Bounds on the magnetization curve of the spin-1/2 Heisenberg antiferromagnet on the honeycomb lattice with centred hexagons, J = (1, 1/4)

Spins 1/2 sit on the infinite honeycomb lattice with centred hexagons. Its 2D cell has three sites (A1, A2, B), and A2(0,1) is A2 shifted by (0,1) cells. Each cell's nine bonds form two symmetry classes:
class 1, J₁ = 1: A1–A2, A1–A2(0,1), A1–A2(−1,1) (making a connected net)
class 2, J₂ = 1/4: A1–B, A1–B(−1,0), A1–B(−1,1), A2–B, A2–B(−1,0), A2–B(0,−1) (spokes, making a connected net)
H = Σ J Sᵢ·Sⱼ − h Σ Sᶻᵢ counts each bond once, with ħ = 1. Bound the ground-state energy per site e at every h ≥ 0, and the field h* at which all spins become polarized.

Decimal bounds and ranges are rounded outwards (lower ends down, upper ends up), the cone's coefficient of sin²θ up and its highest h down. Gaps and the trial energy's size come from the rounded bounds.

Let c₁, c₂ be the mean of ⟨S·S⟩ over each class, and m that of ⟨Sᶻ⟩, which by site letter is m = (2/3)m(A) + (1/3)m(B). Then e = c₁ + (1/2)c₂ − hm. A piece with total spin T has Tᶻ ≤ T, so any rising line under its levels, plotted against T, is an operator inequality in Tᶻ. Averaged over the piece's symmetry copies, it holds for these means in any state. S₁, S₂, … are a piece's spins as listed, and a sum of spins shares its letter with its quantum number.

The bond A1–A2 has levels −3/4, 1/4 at T = 0, 1, so c₁ ≥ max[−3/4, 2m(A) − 3/4].
The bond A1–B likewise gives c₂ ≥ max[−3/4, m(A) + m(B) − 3/4].
(a) On the 5-site piece {A1, A2(−1,1), B, A2, A2(0,1)}, K = S₄+S₅, L = S₃+K, M = S₂+L and T = S₁+M give 3S₁·M + S₃·K = (3/2)T(T+1) − (3/2)M(M+1) + (1/2)L(L+1) − (1/2)K(K+1) − 3/2. Its lowest level for each T is −4, −4, 7/2 at T = 1/2, 3/2, 5/2, and Tᶻ averages to 4m(A) + m(B). So
  9c₁ + 5c₂ ≥ max[−4, 30m(A) + (15/2)m(B) − 61/4].
(b) On the triangle {A1, A2, B}, T = S₁+S₂+S₃ gives S₁·S₂ + S₁·S₃ + S₂·S₃ = (1/2)T(T+1) − 9/8. Its lowest level for each T is −3/4, 3/4 at T = 1/2, 3/2, and Tᶻ averages to 2m(A) + m(B). So
  c₁ + 2c₂ ≥ max[−3/4, 3m(A) + (3/2)m(B) − 3/2].
(c) On the three-arm star {A1, A2, A2(0,1), A2(−1,1)}, K = S₂+S₃+S₄ and T = S₁+K give S₁·K = (1/2)T(T+1) − (1/2)K(K+1) − 3/8. Its lowest level for each T is −3/4, −5/4, 3/4 at T = 0, 1, 2, and Tᶻ averages to 4m(A). So
  3c₁ ≥ max[−5/4, 8m(A) − 13/4].

Minimizing e under these, with c₁ ≤ 1/4, c₂ ≤ 1/4, |m(A)| ≤ 1/2 and |m(B)| ≤ 1/2, gives a broken line:
h | optimal c₁, c₂ | optimal m(A), m(B) | e ≥
0 to 9/8 | −5/12, −1/20 | 1/6, 29/90 | −53/120 − (59/270)h
9/8 to 27/8 | −5/12, 1/12 | 1/6, 1/2 | −3/8 − (5/18)h
above 27/8 | 1/4, 1/4 | 1/2, 1/2 | 3/8 − (1/2)h
As e is concave in h, and its slope is at least −1/2, only the corners need proof, each by a positive combination of the inequalities:
  h = 0: e = (1/10)(9c₁ + 5c₂) + (1/10)c₁ ≥ −2/5 − 1/24 = −53/120
  h = 9/8: e = (1/8)(2c₁ + 4c₂ − 6m(A) − 3m(B)) + (3/4)c₁ ≥ −3/8 − 5/16 = −11/16
  h = 27/8: e = (3/4)(−m(B)) + (3/4)(c₁ − 2m(A)) + (1/8)(2c₁ + 4c₂ − 6m(A) − 3m(B)) ≥ −3/8 − 9/16 − 3/8 = −21/16

Trial states give upper bounds. In the cone state the spins have azimuth 0° at A1, 165° at A2, 270° at B in every cell, and one polar angle θ. So e ≤ −0.2576 sin²θ + (3/8) cos²θ − (1/2)h cos θ, which is least at cos θ ≈ 0.3952 h, up to 1.
State 1 has A1 down and the rest up: c₁ = −1/4, c₂ = 0 and m = 1/6, so e ≤ −1/4 − (1/6)h.
State 2 has all spins up: c₁ = 1/4, c₂ = 1/4 and m = 1/2, so e ≤ 3/8 − (1/2)h.

The pieces are added one at a time below. Gaps are relative to 0.257, the size of the trial energy at h = 0. The last column is what the inequalities allow once e is at most the trial energy, before that is rounded.
h | e ≥ from bonds | with (a) | with (b) | with (c) | e ≤ | gap | m over its saturated value
0 | −1.125 | −0.459 | −0.459 | −0.442 | −0.257 (cone) | 72% | ≤ 0.63
0.5 | −1.125 | −0.582 | −0.577 | −0.551 | −0.333 (state 1) | 85% | ≤ 0.69
1 | −1.125 | −0.723 | −0.705 | −0.661 | −0.416 (state 1) | 95% | ≤ 0.76
1.5 | −1.125 | −0.865 | −0.833 | −0.792 | −0.500 (state 1) | 114% | 0.07 to 0.87
2 | −1.209 | −1.006 | −0.961 | −0.931 | −0.652 (cone) | 109% | 0.21 to 0.96
2.5 | −1.292 | −1.147 | −1.089 | −1.070 | −0.875 (cone) | 76% | 0.34 to 1.00
3 | −1.375 | −1.289 | −1.217 | −1.209 | −1.125 (state 2) | 33% | 0.46 to 1.00

Above h = 27/8 the lower bound equals the polarized state's energy, so h* ≤ 27/8 = 3.375. The cone is lower than that state up to h = 2.530. Small tilts εu, with u = 1, −1, 0 on A1, A2, B, do better. As Σ(uᵢ − uⱼ)² is 12 and 6 by class, they change a cell's energy by ε²/2 times hΣSᵢuᵢ² − ΣJSᵢSⱼ(uᵢ − uⱼ)² = h − 27/8, which is negative for h < 27/8. So h* = 27/8 exactly.